What does it cost to align the spins of Np⁶⁵⁺?

Np⁶⁵⁺ (nickel-like neptunium) has 28 electrons and a fixed nucleus, with H = Σᵢ(−½∇ᵢ² − 93/rᵢ) + W (continuum, nonrelativistic, atomic units), where W sums 1/rᵢⱼ over 378 pairs. Bound the lowest energy E(S) at total spin S = 0, 2, 4, 6, 8, 9, 10, 13 and 14, and compare it with the ground state's, E₀.

Bounds, including those on the percentage cost of full polarization, are rounded outwards (lower ones down, upper ones up). Gaps and percentages come from the printed numbers.

The Hartree–Fock determinant [Ar] 3d¹⁰ ¹S gives E₀ ≤ −22622. A multiplet of spin S or more has a component with 14 + S electrons up and 14 − S down, which fill levels separately. Without W, shell n holds n² of each at −4324.5/n²:

S | up, by shell | down, by shell | Σ 1/(2n²) | E(S) ≥
0 | 1 + 4 + 9 | 1 + 4 + 9 | 3 | −25947
2 | 1 + 4 + 9 + 2 | 1 + 4 + 7 | 425/144 | −25527
4 | 1 + 4 + 9 + 4 | 1 + 4 + 5 | 209/72 | −25107
6 | 1 + 4 + 9 + 6 | 1 + 4 + 3 | 137/48 | −24686
8 | 1 + 4 + 9 + 8 | 1 + 4 + 1 | 101/36 | −24266
9 | 1 + 4 + 9 + 9 | 1 + 4 | 89/32 | −24056
10 | 1 + 4 + 9 + 10 | 1 + 3 | 43/16 | −23245
13 | 1 + 4 + 9 + 13 | 1 | 77/32 | −20812
14 | 1 + 4 + 9 + 14 | 0 | 31/16 | −16758

This already excludes S ≥ 13 for the ground state. Smearing the 28 electrons to Gaussians of width s lowers their repulsion, and their difference from a screening charge (charges q shaped like exp(−r²/a²)) has a positive Coulomb energy. Dropping that square gives Onsager's inequality W ≥ Σᵢu(rᵢ) − D, with u(r) = maxₛ[Σq erf(r/√(a² + s²))/r − 1/(√(2π)s)] and D = ΣΣqq′/√(π(a² + a′²)). That leaves independent electrons, whose lowest levels we add up. In −½∇² − 93/r + u with no condition on the spin, (q, a) = (2, 0.017), (6.8, 0.05), (19, 0.13) gives D ≤ 3234.97 and, per electron, the lower bounds 1s² −3961.10, 2s² −818.08, 2p⁶ −799.43, 3s² −311.22, 3p⁶ −302.33, 3d¹⁰ −285.78, so E₀ ≥ −19649.16 − 3234.97 ≥ −22885.

Refitting the screening for each S, and taking a determinant of that spin, brackets each excitation energy:

S | determinant | E(S) ≤ | E(S) ≥ | E(S) − E₀
0 | [Ar] 3d¹⁰ | −22622 | −22885 | 0 to 263
2 | [Ar] 3d⁸ 4s 4p | −22377 | −22630 | 0 to 508
4 | [Ar] 3d⁶ 4s 4p³ | −22121 | −22364 | 258 to 764
6 | [Ne] 3s² 3p⁵ 3d⁵ 4s 4p³ 4d² | −21832 | −22064 | 558 to 1053
8 | [Ne] 3s² 3p³ 3d⁵ 4s 4p³ 4d⁴ | −21525 | −21745 | 877 to 1360
9 | [Ne] 3s 3p³ 3d⁵ 4s 4p³ 4d⁵ | −21363 | −21577 | 1045 to 1522
10 | 1s² 2s² 2p⁵ 3s 3p³ 3d⁵ 4s 4p³ 4d⁵ 4f | −20696 | −20896 | 1726 to 2189
13 | 1s² 2s 2p³ 3s 3p³ 3d⁵ 4s 4p³ 4d⁵ 4f⁴ | −18634 | −18789 | 3833 to 4251
14 | 1s 2s 2p³ 3s 3p³ 3d⁵ 4s 4p³ 4d⁵ 4f⁵ | −14754 | −14875 | 7747 to 8131

Here are the certificates for four of these rows. For S = 2, (q, a) = (1.6, 0.015), (5.6, 0.043), (14.6, 0.11), (6.2, 0.22) and D ≤ 3083.18 (the unrounded sum of self-energies near 68.1, 291, 773, 69.7 and cross terms near 222, 237, 50.8, 781, 175, 415). For S = 4, (q, a) = (1.6, 0.015), (5.8, 0.043), (13, 0.11), (7.6, 0.24) and D ≤ 2934.17 (the unrounded sum of self-energies near 68.1, 312, 613, 96.0 and cross terms near 230, 211, 57.1, 720, 204, 422). For S = 9, (q, a) = (1.7, 0.016), (5.4, 0.044), (9.1, 0.096), (11.7, 0.25) and D ≤ 2643.75 (the unrounded sum of self-energies near 72.1, 264, 344, 218 and cross terms near 221, 179, 89.6, 525, 281, 449). For S = 14, (q, a) = (2.3, 0.028), (7.6, 0.086), (17.9, 0.22) and D ≤ 2001.75 (the unrounded sum of self-energies near 75.4, 268, 581 and cross terms near 218, 209, 650). Lower bounds on the filled levels:

subshell | S = 2 | S = 4 | S = 9 | S = 14
1s | 1↑ 1↓ −3967.80 | 1↑ 1↓ −3975.23 | 1↑ 1↓ −3994.22 | 1↑ −4087.70
2s | 1↑ 1↓ −825.08 | 1↑ 1↓ −832.26 | 1↑ 1↓ −846.67 | 1↑ −889.42
2p | 3↑ 3↓ −806.66 | 3↑ 3↓ −814.03 | 3↑ 3↓ −829.18 | 3↑ −879.79
3s | 1↑ 1↓ −315.23 | 1↑ 1↓ −319.32 | 1↑ −327.67 | 1↑ −341.16
3p | 3↑ 3↓ −306.62 | 3↑ 3↓ −311.00 | 3↑ −319.93 | 3↑ −335.59
3d | 5↑ 3↓ −290.86 | 5↑ 1↓ −296.05 | 5↑ −306.28 | 5↑ −324.73
4s | 1↑ −163.67 | 1↑ −165.23 | 1↑ −168.57 | 1↑ −172.94
4p | 1↑ −159.72 | 3↑ −161.37 | 3↑ −164.92 | 3↑ −169.90
4d | empty | empty | 5↑ −158.71 | 5↑ −164.11
4f | empty | empty | empty | 5↑ −156.26

So E(2) ≥ −19546.17 − 3083.18 ≥ −22630, E(4) ≥ −19429.44 − 2934.17 ≥ −22364, E(9) ≥ −18932.60 − 2643.75 ≥ −21577 and E(14) ≥ −12872.56 − 2001.75 ≥ −14875. As −22364 > −22622, every ground state of Np⁶⁵⁺ has S ≤ 3. S = 2 is not excluded: its determinant is 245 above the best one, but its gap is 253. Between neighbouring rows the bounds prove E(2) < E(4), E(4) < E(6), E(6) < E(8), E(9) < E(10), E(10) < E(13) and E(13) < E(14).

Each gap, split by evaluating the steps in the determinant, against its exchange energy X (uncertified):

S | gap | smearing loss | dropped square | the rest | X | gap/X
0 | 263 | 118 | 142 | 3 | 285 | 0.92
2 | 253 | 113 | 138 | 2 | 275 | 0.92
4 | 243 | 108 | 133 | 2 | 268 | 0.91
6 | 232 | 102 | 128 | 2 | 263 | 0.88
8 | 220 | 97 | 122 | 1 | 262 | 0.84
9 | 214 | 94 | 118 | 2 | 263 | 0.81
10 | 200 | 87 | 111 | 2 | 255 | 0.78
13 | 155 | 65 | 88 | 2 | 241 | 0.64
14 | 121 | 45 | 74 | 2 | 220 | 0.55

From S = 0 to 14 the antiparallel pairs, which no Fermi hole keeps apart, go from 196 to 0, and the smearing loss from 41% to 20% of X. Full polarization costs between 34.2% and 35.6% of the total binding energy.